Random pinning in a harmonic hexagonal close-packed lattice: the zero-point energy

Atoms of mass 1 on the infinite hexagonal close-packed lattice have one displacement x each. A site has 6 in-plane bonds and 6 interlayer bonds. A bond costs ½K(x_i − x_j)², with K = 2 (in-plane) and 1 (interlayer), and each site has a tether 4x². Independently, with probability 3/4, each tether is removed.
Bound the quantum ground-state energy per atom, e, with ħ = 1.

Bounds and ranges, including those in percent, are rounded outwards (lower ends down, upper ends up). Gaps and other percentages come from the printed bounds.

Let ξ = 1 or 0 be the factor on a tether's stiffness, so that ξ_k = ⟨ξᵏ⟩ = 1/4 for every k ≥ 1. With D the force-constant matrix in mass-weighted coordinates, e = ½ tr √D per atom. This is 2.532834 to 2.532835 if every ξ = 1, and 2.087196 to 2.087225 if every ξ = 0. It is jointly concave in the ξ's and, as a trace norm, jointly convex in their square roots. By Jensen's inequality, the uniform crystal with ξ = 1/4 gives e ≤ 2.2090, and that with ξ = 1/16 = ⟨√ξ⟩² gives e ≥ 2.1185. Raising one ξ lowers D^(−1/2), and with it the slope of e in any other, so e is also concave in the probability. Two pure domains thus give e ≥ 1/4 × 2.532834 + 3/4 × 2.087196 ≥ 2.1986.

At most μ₀ = 1 mode per atom can have ω > 0. The moments μ_k = tr Dᵏ per atom are sums over closed walks on the atoms. Staying has the weight (18 + 8ξ)/m, and stepping along a bond −K/m. Using one tether j times brings a factor ξ_j:
μ₁ = 18 + 8ξ₁ = 20
μ₂ = 354 + 288ξ₁ + 64ξ₂ = 442
μ₃ = 7284 + 8496ξ₁ + 3456ξ₂ + 512ξ₃ = 10400
μ₄ = 154170 + 233088ξ₁ + 132096ξ₂ + 3840ξ₁² + 36864ξ₃ + 4096ξ₄ = 255946

Now 2e sums ω over the modes, and μ_k sums ω²ᵏ. By Hölder's inequality, e ≤ ½√(μ₀μ₁) ≤ 2.2361 and e ≥ ½√(μ₁³/μ₂) ≥ 2.1271. Polynomials that are nonnegative for ω ≥ 0 and have no odd power beyond ω, summed over the modes, do better:
(ω − 4)²(ω − 5)²(ω² + 18ω + 101) = ω⁶ − 102ω⁴ + 6141ω² − 29160ω + 40400 ≥ 0, so 58320e ≤ 40400μ₀ + 6141μ₁ − 102μ₂ + μ₃, or e ≤ 2.2040.
ω(ω − 4)²(ω − 5)²(101ω³ + 1818ω² + 11821ω + 29160) = 101ω⁸ − 8682ω⁶ + 291381ω⁴ − 5769200ω² + 11664000ω ≥ 0, so 23328000e ≥ 5769200μ₁ − 291381μ₂ + 8682μ₃ − 101μ₄, or e ≥ 2.1877.

Such polynomials with n double roots need the moments up to μ_2n, and the best roots are Gauss nodes. The moments are exact, from an expansion in the fluctuations of ξ with the listed number of terms.
n | μ_2n/μ_(2n−1) | terms | e ≥ | e ≤ | gap/upper bound | seconds from n − 1 to n
2 | 24.6 | 82 | 2.1884 | 2.2032 | 0.67% | 0.004
3 | 26.2 | 422 | 2.1971 | 2.2005 | 0.15% | 0.007
4 | 27.2 | 2160 | 2.19905 | 2.20002 | 0.044% | 0.02
5 | 27.9 | 10700 | 2.19959 | 2.19993 | 0.015% | 0.1
6 | 28.4 | 52212 | 2.199785 | 2.199904 | 0.0054% | 0.5
8 | 29.0 | 1206559 | 2.199876 | 2.199895 | 0.00086% | 21
In all, 2.199876 ≤ e ≤ 2.199895.

The random mixture lies 0.056% to 0.059% above two pure domains. At other probabilities, with n = 7:
probability | μ₁ | μ₂ | e ≥ | e ≤ | excess over domains
0.1 | 25.2 | 670.8 | 2.488742 | 2.488743 | 0.018% to 0.020%
0.25 | 24 | 618 | 2.422454 | 2.422455 | 0.042% to 0.043%
0.5 | 22 | 530 | 2.311517 | 2.311524 | 0.064% to 0.066%
0.9 | 18.8 | 389.2 | 2.132340 | 2.132476 | 0.025% to 0.034%